Beyond T2 with three-electron density matrices: SnF⁺, (10e, 8o)

The bond length is set to 1.90 Å. H is the Coulomb Hamiltonian of 10 electrons in the 8 natural orbitals of a ¹A₁ CASSCF/def2-TZVP (core potential on Sn) solution, with 10 inner orbitals (5 a₁, 1 a₂, 2 b₁, 2 b₂) kept full. This finite model is defined by its integrals in double precision, and its lower bounds say nothing about the continuum.

Orbitals (C2v labels; main atomic weights; outer means beyond the valence shells):
1 (a₁): Sn 5sσ
2 (a₁): F 2sσ
3 (b₁), 4 (b₂): F 2pπ
5 (a₁): σ; F 2p 83%, Sn 5p 12%
6 (a₁): partly outer F pσ
7 (b₁), 8 (b₂): outer F pπ

The determinant Φ with occupations |22222000⟩ lies at −312.6112 hartree. E is H's lowest singlet eigenvalue, in millihartree (mEh) from there, and −E will be called the correlation energy. How much of the gap that the two-electron conditions leave do the four three-electron conditions close, and which of them matter?

Energy bounds are rounded outwards (lower ones down, upper ones up). The gaps and percentages that follow come from the printed numbers, except the last sentence's shares, which are rounded to add up to 100%.

⟨H⟩ is linear in the one- and two-electron density matrices (the moments), so its minimum under conditions that every state obeys is a lower bound, here certified in interval arithmetic. The minimizing moments are called the optimum. With annihilators a, occupations n = a†a and their total N, ⟨B†B⟩ ≥ 0 for any linear combination B of monomials aa (D), a†a† (Q) or a†a (G). For aaa (T1) or a†aa (T2), the three-electron terms cancel in ⟨B†B + BB†⟩ ≥ 0. The moments are spin-invariant, and obey the sum rules ⟨X(N − 10)⟩ = ⟨XS_z⟩ = 0 for X = 1 or a†a.

Full CI (328 ¹A₁ functions) gives a state Ψ with the leading weights |22222000⟩ 0.967, |22121110⟩ 0.0067, |22211101⟩ 0.0067, |22112011⟩ 0.0063, |22220200⟩ 0.0047, |22022020⟩ 0.0036. Ψ proves E ≤ −113.6023 and is numerically exact, so a lower bound's gap to that is its own slack. With two-electron moments alone:
conditions | E ≥ | gap | gap over −E | seconds
DQG | −116.23 | 2.6277 | 2.3% | 0.2
DQG+T1 | −115.87 | 2.2677 | 2.0% | 0.4
DQG+T1+T2 | −113.882 | 0.2797 | 0.25% | 2.0

T1 and T2 each ask only that a sum of two squares be positive. With three-electron moments as further unknowns, each square can be held positive alone: ⟨B†B⟩ ≥ 0 for B of type aaa (D3) and a†a†a† (Q3), which add up to T1, and a†aa (E3) and a†a†a (F3), which add up to T2. The sum rules, now also with X = a†a†aa, tie the 120 electron triples to the 45 pairs. The unknowns grow from 352 to 4,488, and the new conditions are matrices of these sizes, by spatial symmetry.
operators | a₁ | a₂ | b₁ | b₂
D3, Q3, spin 1/2 | 52 | 32 | 42 | 42
D3, Q3, spin 3/2 | 12 | 16 | 14 | 14
E3, F3, spin 1/2 | 160 | 96 | 128 | 128
E3, F3, spin 3/2 | 64 | 48 | 56 | 56

Each line below adds some of them to DQG+T1+T2. An eigenvalue is the least value of a condition's mean square over B with coefficients of norm 1, and the last column has those below −10⁻⁵ of the conditions left out, at the optimum found. That optimum is uncertified. Its three-electron moments do not enter ⟨H⟩ and need not be unique, so one violated inequality can sometimes be mended at no cost, even where the whole condition cannot.
added | E ≥ | gap over −E | share of the DQG+T1+T2 gap closed | seconds | eigenvalues
D3 and Q3 | −113.882 | 0.25% | 0% | 58 | E3 −0.0013, F3 −0.0013
E3 | −113.6429 | 0.036% | 85% | 57 | Q3 −0.00018, F3 −0.00024
F3 | −113.6120 | 0.0085% | 97% | 65 | D3 −0.00001, E3 −0.00005
E3 and F3 | −113.6094 | 0.0062% | 97% | 70 | –
all four | −113.6093 | 0.0062% | 97% | 75 | –

With D3 and Q3, the optimum violates E3, for example on orbitals 1 [Sn 5sσ] and 7, 8 [outer F pπ]. Take B₁ = a†₁↓a₇↓a₇↑ and B₂ = a†₁↓a₈↓a₈↑.
rounded mean of | Ψ | optimum
B₁†B₁ = (1−n₁↓)n₇↑n₇↓ = n₇↑n₇↓ − n₁↓n₇↑n₇↓ | 0.00002 | 0.00006
B₂†B₂ = (1−n₁↓)n₈↑n₈↓ | 0.00002 | 0.00006
B₁†B₂ = (1−n₁↓)a†₇↑a†₇↓a₈↓a₈↑ | 0.00002 | 0.00014
In the last column the cross term's size exceeds the Cauchy–Schwarz limit √(0.00006×0.00006) = 0.00006. For B = B₁ − B₂, ⟨B†B⟩ = 0.00006 + 0.00006 − 2×0.00014 = −0.00016, against 0.00000 in Ψ. T2 lets this pass, because the optimum's ⟨BB†⟩ is about 2.0, which makes up for it. Imposing this 2×2 block alone gains next to nothing.

With E3, the optimum violates F3, for example on orbitals 1 [Sn 5sσ], 2 [F 2sσ] and 5 [σ]. Take B₁ = a†₂↑a†₅↑a₁↑ and B₂ = a†₁↓a†₂↑a₅↓.
rounded mean of | Ψ | optimum
B₁†B₁ = n₁↑(1−n₂↑)(1−n₅↑) = n₁↑ − n₁↑n₂↑ − n₁↑n₅↑ + n₁↑n₂↑n₅↑ | 0.00000 | 0.00000
B₂†B₂ = (1−n₁↓)(1−n₂↑)n₅↓ | 0.00000 | 0.00000
B₁†B₂ = −(1−n₂↑)a†₁↑a†₁↓a₅↓a₅↑ | 0.00000 | −0.00004
In the last column B₁ has a mean square of about zero, which by Cauchy–Schwarz leaves no room for such a cross term. For B = B₁ + B₂, ⟨B†B⟩ = 0.00000 + 0.00000 − 2×0.00004 = −0.00008, against 0.00000 in Ψ. T2 lets this pass, because the optimum's ⟨BB†⟩ is about 0.011, which makes up for it. Imposing this 2×2 block alone gains next to nothing.

The optima can be compared with Ψ. In this selection, n with no arrow counts both spins, and S is an orbital's spin.
rounded mean of | Ψ | all four | DQG+T1+T2 | DQG
n₁ | 2.000 | 2.000 | 2.000 | 1.999
n₂ | 1.999 | 1.999 | 1.999 | 1.999
n₃, n₄ | 1.978 | 1.978 | 1.978 | 1.977
n₅ | 1.976 | 1.976 | 1.976 | 1.975
n₆ | 0.025 | 0.025 | 0.025 | 0.026
n₇, n₈ | 0.022 | 0.022 | 0.022 | 0.023
a†₆↑a†₆↓a₅↓a₅↑ | −0.069 | −0.069 | −0.070 | −0.071
a†₇↑a†₇↓a₃↓a₃↑ | −0.061 | −0.061 | −0.061 | −0.062
a†₆↑a†₆↓a₁↓a₁↑ | −0.011 | −0.011 | −0.011 | −0.016
S₅·S₆ | −0.009 | −0.009 | −0.009 | −0.010
S₃·S₇ | −0.009 | −0.009 | −0.009 | −0.010

So −113.6093 ≤ E ≤ −113.6023. The three-electron conditions divide the gap by about 0.2797/0.0070 = 40, for 38 times the run time. What is left is the sum of the certificate's squares in Ψ. In the one found, before rounding, F3 holds 79%, E3 holds 18% and Q3 holds 3%.